The one-dimensional soft-Coulomb model of [Li–He–H]²⁺

Four electrons on a continuous line repel by w(r) = 1/√(r² + 0.5625), in atomic units. Fixed nuclei of charges 3, 2 and 1 at x = −3.5, 0.5 and 3.5 attract each with v(x) = −3/√((x + 3.5)² + 0.5625) − 2/√((x − 0.5)² + 0.5625) − 1/√((x − 3.5)² + 0.5625). E is the lowest singlet, and E′ the lowest triplet. Nuclear repulsion is not included.

Bounds, including those on v, orbital energies and Onsager's cost, are rounded outwards (lower ones down, upper ones up). Gaps and the percentage recovered come from the printed numbers.

Cutting the line at ±11 with Neumann conditions can only lower E, and v ≥ −0.641 outside. With one, two, three or four electrons out there, their repulsion dropped and the rest bounded as below, the energy is at least −8.812 − 0.641 = −9.453, −6.416 − 2 × 0.641 = −7.698, −3.663 − 3 × 0.641 = −5.586 or −4 × 0.641 = −2.564. So a lower bound for |x| < 11 holds on the whole line, up to −9.453.

At the nuclei, v(−3.5) = −4 − 2/√16.5625 − 1/√49.5625 = −4.633, v(0.5) = −3/√16.5625 − 8/3 − 1/√9.5625 = −3.727 and v(3.5) = −3/√49.5625 − 2/√9.5625 − 4/3 = −2.406. Inside the cuts, orbitals 1 to 6 have energies of at least −3.663, −3.010, −2.386, −2.084, −1.792, −1.433. Dropping w gives E ≥ −2 × 3.663 − 2 × 3.010 = −13.346.

Onsager: w is positive definite, so the four electrons with countercharges 1.7, 1.3 and 0.4 at −3.5, 0.5 and 3.5 have energy ≥ 0, self-terms included. In place of their repulsion, v becomes −1.3/√((x + 3.5)² + 0.5625) − 0.7/√((x − 0.5)² + 0.5625) − 0.6/√((x − 3.5)² + 0.5625), at a cost of ½(4 + 1.7² + 1.3² + 0.4²)w(0) + 0.52w(3) + 2.21w(4) + 0.68w(7) ≤ 6.635. The new levels inside the cuts give E ≥ −2 × 1.429 − 2 × 1.116 − 6.635 = −11.725, recovering 55% of w's effect (about 2.95).

A preliminary trial state gives E ≤ −10.39. Bazley's inequality w ≥ P[P(w + c)⁻¹P]⁻¹P − c holds for any projection P and shift c > 0. If P keeps the orbital products with energy under the cutoff −10.39 + 6c, all others stay at or above −10.39, and a finite matrix gives the bound. Projected singly, the pairs in the orbitals (1,1,2,2), even or odd under exchange, would trade means for harmonic means:
pair | number | ⟨w⟩ | 1/⟨1/(w + 0.1)⟩ − 0.1
(1,1) even | 1 | 1.017 | 0.940
(1,2) odd | 3 | 0.281 − 0.004 ≈ 0.277 | 0.261
(1,2) even | 1 | 0.281 + 0.004 ≈ 0.285 | 0.263
(2,2) even | 1 | 0.937 | 0.823
First order is about −13.346 + 1.017 + 3 × 0.277 + 0.285 + 0.937 ≈ −10.276. The cutoff −9.79 keeps 87 singlets and gives −10.430. The best trial state's main configurations in the first eight orbitals have these uncertified weights.
orbitals | energy | in that matrix's lowest state | in the best trial state
(1,1,2,2) | −2 × 3.663 − 2 × 3.010 = −13.346 | 0.8423 | 0.8317
(1,1,2,4) | −2 × 3.663 − 3.010 − 2.084 = −12.420 | 0.0998 | 0.1040
(1,1,2,3) | −2 × 3.663 − 3.010 − 2.386 = −12.722 | 0.0239 | 0.0234
(1,1,2,5) | −2 × 3.663 − 3.010 − 1.792 = −12.128 | 0.0156 | 0.0174
(1,2,2,3) | −3.663 − 2 × 3.010 − 2.386 = −12.069 | 0.0041 | 0.0036
(1,2,2,5) | −3.663 − 2 × 3.010 − 1.792 = −11.475 | 0.0026 | 0.0030
(1,2,2,6) | −3.663 − 2 × 3.010 − 1.433 = −11.116 | 0.0015 | 0.0022
all others | – | 0.0102 | 0.0147

Rayleigh–Ritz with walls at ±11 gives upper bounds, and gaps are relative to w's effect, 2.95.
c | cutoff | Neumann states | lower | upper | gap | time
0.1 | −9.79 | 87 | −10.430 | −10.390 | 1.4% | 90 ms
0.3 | −8.59 | 260 | −10.411 | −10.394 | 0.58% | 0.16 s
0.7 | −6.19 | 1412 | −10.4013 | −10.3966 | 0.16% | 1.4 s
At the fixed cutoff −8.59, c = 0.015 gives −10.419, c = 0.15 gives −10.415, c = 0.3 gives −10.411 and c = 0.33 gives only the omitted states' −8.59 − 6 × 0.33 = −10.57. Altogether −10.4013 ≤ E ≤ −10.3966.

The same method encloses the other state.
state | bound without w (inside the cuts) | main orbitals and weight | lower | upper | minus E
lowest triplet | −12.722 | (1,1,2,4), 66% | −10.1292 | −10.1219 | [0.2674, 0.2794]

Moving the three nuclei gives:
spacings | nuclear repulsion | that plus E | E′ − E
3, 2 | 2w(2) + 6w(3) + 3w(5) = 3.4700 | [−7.8925, −7.8847] | [0.4207, 0.4445]
3.5, 2.5 | 2w(2.5) + 6w(3.5) + 3w(6) = 2.9386 | [−7.8789, −7.8710] | [0.3216, 0.3455]
4, 3 | 2w(3) + 6w(4) + 3w(7) = 2.547202 | [−7.8541, −7.8493] | [0.2674, 0.2794]
4.5, 3.5 | 2w(3.5) + 6w(4.5) + 3w(8) = 2.2473 | [−7.848, −7.829] | [0.221, 0.255]
5.5, 4.5 | 2w(4.5) + 6w(5.5) + 3w(10) = 1.8185 | [−7.836, −7.816] | [0.184, 0.223]